Eight spin-½ bosons on Haldane's sphere at 2l = 4 with Gaussian repulsion, total spin 0

N = 8 spin-½ bosons share the 5 orbitals of one Landau level on a sphere, a finite shell with l = 2. That is the value 2l = (3/4) N − 2 of the non-Abelian singlet ν = 4/3 state. With n_m the number of pairs of angular momentum 2l − m (spin triplets for even m, singlets otherwise), and Haldane's pseudopotentials V_m as coefficients,
H = 0.888 n₀ + 0.805 n₁ + 0.747 n₂ + 0.71 n₃ + 0.692 n₄.
These are the rounded values for exp(−r²/18) in the n = 0 Landau level, with r the chord in magnetic lengths ℓ and radius √2. There is no neutralizing background. Bound the lowest energy E with total spin S = 0.

Bounds are rounded outwards (lower ones down, upper ones up), and the certificate's constant down. Gaps come from the printed numbers.

The 5 numbers n_m ≥ 0 sum to 28, of which S(S + 1)/2 + 3N(N − 2)/8 = 18 are triplets. Spread evenly over the pair states they give 22.6678, the mean energy of all 490 states with S = S_z = 0. The best S = 0 vector in 390 occupation states (20 ms) gives E ≤ 22.1178. Gaps to the upper bound are given as shares of the 0.5500 gained below that mean.

Minimizing ⟨H⟩ over mean n_m, under conditions that every state obeys, bounds E from below. The rank-k density multipole has the square G_k = 8 + 2 Σ R_k(m) n_m ≥ 0, where the 6j symbol in R_k(m) = 5(−1)^m{2 2 4−m; 2 2 k} makes it a polynomial in x = (4 − m)(5 − m)/12 − 1: R₁ = x, R₂ = (12 x² + x − 4)/7. The spin density gives G′_k = 24 + 2 (Σ_triplet − 3 Σ_singlet) R_k n_m ≥ 0.
With G₁ alone, the minimum 22.1002 has n₀ = 30/7, n₁ = 10 and n₂ = 96/7, where R₁ ≈ 0.667, 0, −0.500 and G₁ = 0.
With G₁ and G₂ alone, the minimum 22.1133 has n₀ = 186/35, n₁ = 10, n₂ = 72/7 and n₄ = 2.4, where R₂ ≈ 0.286, −0.571, −0.214, 1.000 and G₁ = G₂ = 0.
Each row gives the bound, and the multipole that its minimum violates most (relative to its constant term), both from unrounded n_m.
conditions | E ≥ | gap | worst multipole | time
G_k, k ≤ 1 | 22.1002 | 3.2% | G₂ = −6.9 | <1 ms
G_k, k ≤ 2 | 22.1133 | 0.82% | all ≥ 0 | <1 ms
all G_k, G′_k | 22.1133 | 0.82% | all ≥ 0 | <1 ms
Onsager's choice, subtracting the potential's own multipole expansion, gives 22.1087 (gap 1.7%).

A rounded certificate for the full linear program subtracts
0.05961 G₁ + 0.0019 G₂ + 0.00026 (triplets − 18)
from H, leaving the constant −0.487400 and pair energies ≥ 0.807160. So E ≥ 28·0.807160 − 0.487400 ≥ 22.1130. The best trial state's excess of 0.0048 over that sits, by unrounded values, in G₂ (92%) and n₃ (3%), with the other 5% in smaller terms. The unrounded certificate, which isn't printed, proves the stronger 22.1133.

In all, 22.1133 ≤ E ≤ 22.1178, with the lower bound from the unrounded certificate.

The mean n_m at each optimum, and the structure factor from all the unrounded n_m (uncertified):
m | x | spread evenly | linear program | best trial
0 | 0.67 | 10.80 | 5.31 | 5.80
1 | 0 | 7.00 | 10.00 | 9.49
2 | −0.50 | 6.00 | 10.29 | 9.52
3 | −0.83 | 3.00 | 0 | 0.51
4 | −1.00 | 1.20 | 2.40 | 2.68
G_k/8 for k = 1, …, 4, linear program: 0, 0, 1.07, 2.17.
Best trial: 0.00, 0.28, 0.95, 2.11.

The same conditions, spin by spin:
S | E ≥ | E ≤
0 | 22.1133 | 22.1178
1 | 22.1135 | 22.1354
2 | 22.1140 | 22.1271
3 | 22.1148 | 22.1247
4 | 22.1245 | 22.1431
The ground state must have S ≤ 3. A Zeeman term −B S_z forces S = 4 when B > 0.0283, and can't when 0 ≤ B < 0.0016.